Sums of squares for the gap of a qubit chain with a matrix-product ground state

On an infinite chain with the states |0⟩, |1⟩, Ω has amplitudes ⋯A(s₁)A(s₂)⋯, where
A(0) = [[1,0,0], [0,−2,0], [0,0,−1]]
A(1) = [[0,2,0], [0,0,1], [−1,0,0]]
In H = Σhᵢ, each h projects 4 adjacent sites on the kernel of their density matrix in Ω. Bound the bulk gap Δ.

All bounds are rounded outwards (lower ones down, upper ones up). The percentage width comes from the printed bounds.

The entries of A(s₁)A(s₂)A(s₃)A(s₄) give the 4-site states that occur in Ω:
(1,1): |0000⟩ − 2|0111⟩ + 4|1011⟩ + 2|1101⟩ − 2|1110⟩
(1,2): 2|0001⟩ − 4|0010⟩ + 8|0100⟩ − 16|1000⟩ − 4|1111⟩
(1,3): 2|0011⟩ − 4|0101⟩ − 2|0110⟩ + 8|1001⟩ + 4|1010⟩ + 2|1100⟩
(2,1): −4|0011⟩ − 2|0101⟩ + 2|0110⟩ − |1001⟩ + |1010⟩ − |1100⟩
(2,2): 16|0000⟩ + 4|0111⟩ + 2|1011⟩ − 2|1101⟩ + 4|1110⟩
(2,3): −8|0001⟩ − 4|0010⟩ − 2|0100⟩ − |1000⟩ − 2|1111⟩
(3,1): |0001⟩ − |0010⟩ + |0100⟩ − |1000⟩ + 2|1111⟩
(3,2): −2|0011⟩ + 2|0101⟩ − 4|0110⟩ − 2|1001⟩ + 4|1010⟩ − 8|1100⟩
(3,3): |0000⟩ + 2|0111⟩ − 2|1011⟩ + 4|1101⟩ + 2|1110⟩
They span 9 of 16 dimensions. Products of length 4 span all 3×3 matrices and 5 sites have exactly 9 zero-energy states. So on any longer stretch those differ only by their end indices, and Ω is the infinite chain's only one. The range of h, split into the parts P that it does not mix, is the orthogonal complement, spanned by these vectors:
P₁: |0111⟩ − |1110⟩; 14|0000⟩ − 20|0111⟩ − 26|1011⟩ + 4|1101⟩ − 21|1110⟩
P₂: 2|0001⟩ − |0010⟩ − 5|0100⟩ − 2|1000⟩; 14|0001⟩ − 26|0010⟩ + 4|0100⟩ + 14|1000⟩ − 15|1111⟩
P₃: 2|0011⟩ − 4|0101⟩ − |0110⟩ − 2|1001⟩ − |1010⟩ − |1100⟩; |0011⟩ + |0101⟩ + |0110⟩ − 2|1001⟩ + 4|1010⟩ + 2|1100⟩; 2|0011⟩ + |0101⟩ + 4|0110⟩ + |1001⟩ + |1010⟩ − 2|1100⟩

The transfer map E(X) = ΣA(s)XA(s)ᵀ is [[1,4,0], [0,4,1], [1,0,1]] on X₁₁,X₂₂,X₃₃ and [[−2,2,0], [0,2,−1], [−2,0,−1]] on X₁₂,X₂₃,X₃₁ (likewise transposed). From (x³ + x² − 4x − 8)²(x³ − 6x² + 9x − 8) = 0 its top eigenvalue is λ = 4.355, with left eigenvector L = diag(1, 11.26, 3.355) and right R = diag(1, 0.8388, 0.2980). The next in modulus is 2.28, so the correlation length is 1.55.

One site has density matrix [[0.798,0], [0,0.202]]. A single mode Σₓe^(ikx)(Oₓ − ⟨O⟩)Ω is orthogonal to Ω, so Δ is at most its energy f/S, where f and S are the Fourier sums over all x of ⟨O₀†HOₓ⟩ and of the connected Cₓ = ⟨O₀†Oₓ⟩. Cₓ and S come from unrounded values. Leaving out each O that repeats a bound:
O | ⟨O⟩ | C₀, C₁, C₂ | f | k | S | Δ ≤
|0⟩⟨0| | 0.798 | 0.161, 0.0684, 0.0365 | 0.332 + 0.200 cos k + 0.0863 cos 2k − 0.00391 cos 3k | 0 | 0.381 | 1.62
|0⟩⟨1| | 0 | 0.202, −0.0155, 0.0307 | 0.390 + 0.0366 cos k − 0.0317 cos 2k + 0.0372 cos 3k | π | 0.252 | 1.13
|1⟩⟨0| | 0 | 0.798, −0.0155, 0.0307 | 1.272 + 0.2039 cos k − 0.4629 cos 2k − 0.07323 cos 3k | π | 0.8478 | 0.801
Optimizing a plane wave of one tensor B that replaces the A's on 1, 2, 3, 4, 5, 6 sites (9, 18, 36, 72, 144, 288 parameters, 0.6 s) gives Δ ≤ 0.484, 0.479, 0.477, 0.475, 0.474, 0.474 at k = π.

A short certificate, checked exactly, is M = 0.2{h₁,h₂} + 0.4{h₂,h₃} + 0.3{h₃,h₄} + 0.1{h₄,h₅} + 0.25{h₁,h₃} + 0.45{h₂,h₄} + 0.3{h₃,h₅} + 0.55{h₁,h₄} + 0.45{h₂,h₅} + {h₁,h₅} + ΣᵢΣ_P aᵢ(P) Pᵢ ≥ 0, where h = ΣP:
P | a₁, a₂, a₃, a₄, a₅ | 1 − Σa
P₁ | 0.11, 0.2, 0.2, 0.17, 0.1 | 0.22
P₂ | 0.13, 0.2, 0.1, 0.2, 0.15 | 0.22
P₃ | 0.08, 0.2, 0.24, 0.2, 0.06 | 0.22
The anticommutators have total weight 1 at each distance up to 4, as in H², and farther terms commute and have products ≥ 0. So the translates of M add up to at most H² − 0.22H, and Δ ≥ 0.22.

Lower bounds. Let εₘ be the least nonzero level of m consecutive terms with open ends. Terms more than 3 apart commute, so their products are ≥ 0, and ‖h‖ ≤ 1. Squaring the block and adding its translates, as Knabe did, then gives Δ ≥ (mεₘ − 3²)/(m − 3), which no length below makes positive. More flexibly, a semidefinite program makes Σᵢⱼhᵢhⱼ/(m − |i − j|) − γΣhᵢ/m + Y⊗1 − 1⊗Y ≥ 0 on the block, where Y acts on the excited states of m − 1 terms, within each class of strings that they connect. Over all translates Y cancels and only distant products are missing, so H² ≥ γH and Δ ≥ γ.
m | largest matrix | εₘ ≥ | unknowns in Y | γ | seconds
4 | 43 | 0.3214 | 532 | 0.354 | 0.2
5 | 86 | 0.4025 | 2420 | 0.459 | 4
6 | 171 | 0.4539 | – | not run | 0.06
7 | 342 | 0.4588 | – | not run | 0.2

What mattered at m = 4. Each version of that inequality is limited by a worst block state (uncertified), whose products at distance 0, 1, … add up to about the best γ, in units of its energy. With Y = 0 it has 28, 20, 22, 30% of its energy on successive terms, whereas Y forces equal shares.
version | % of its energy in the leading parts of h | products by distance | γ
Y = 0 | P₂: 41, P₃: 36, P₁: 23 | 1.000, −0.271, −0.367, −0.868 | none
full | P₂: 39, P₃: 34, P₁: 27 | 1.000, −0.111, −0.277, −0.257 | 0.354
The best trial state puts 17, 6, 77% of its energy in P₁, P₂, P₃.

So 0.459 ≤ Δ ≤ 0.474, a width of 3.2% of the upper bound. A ring of 14 sites has gap 0.474 (uncertified).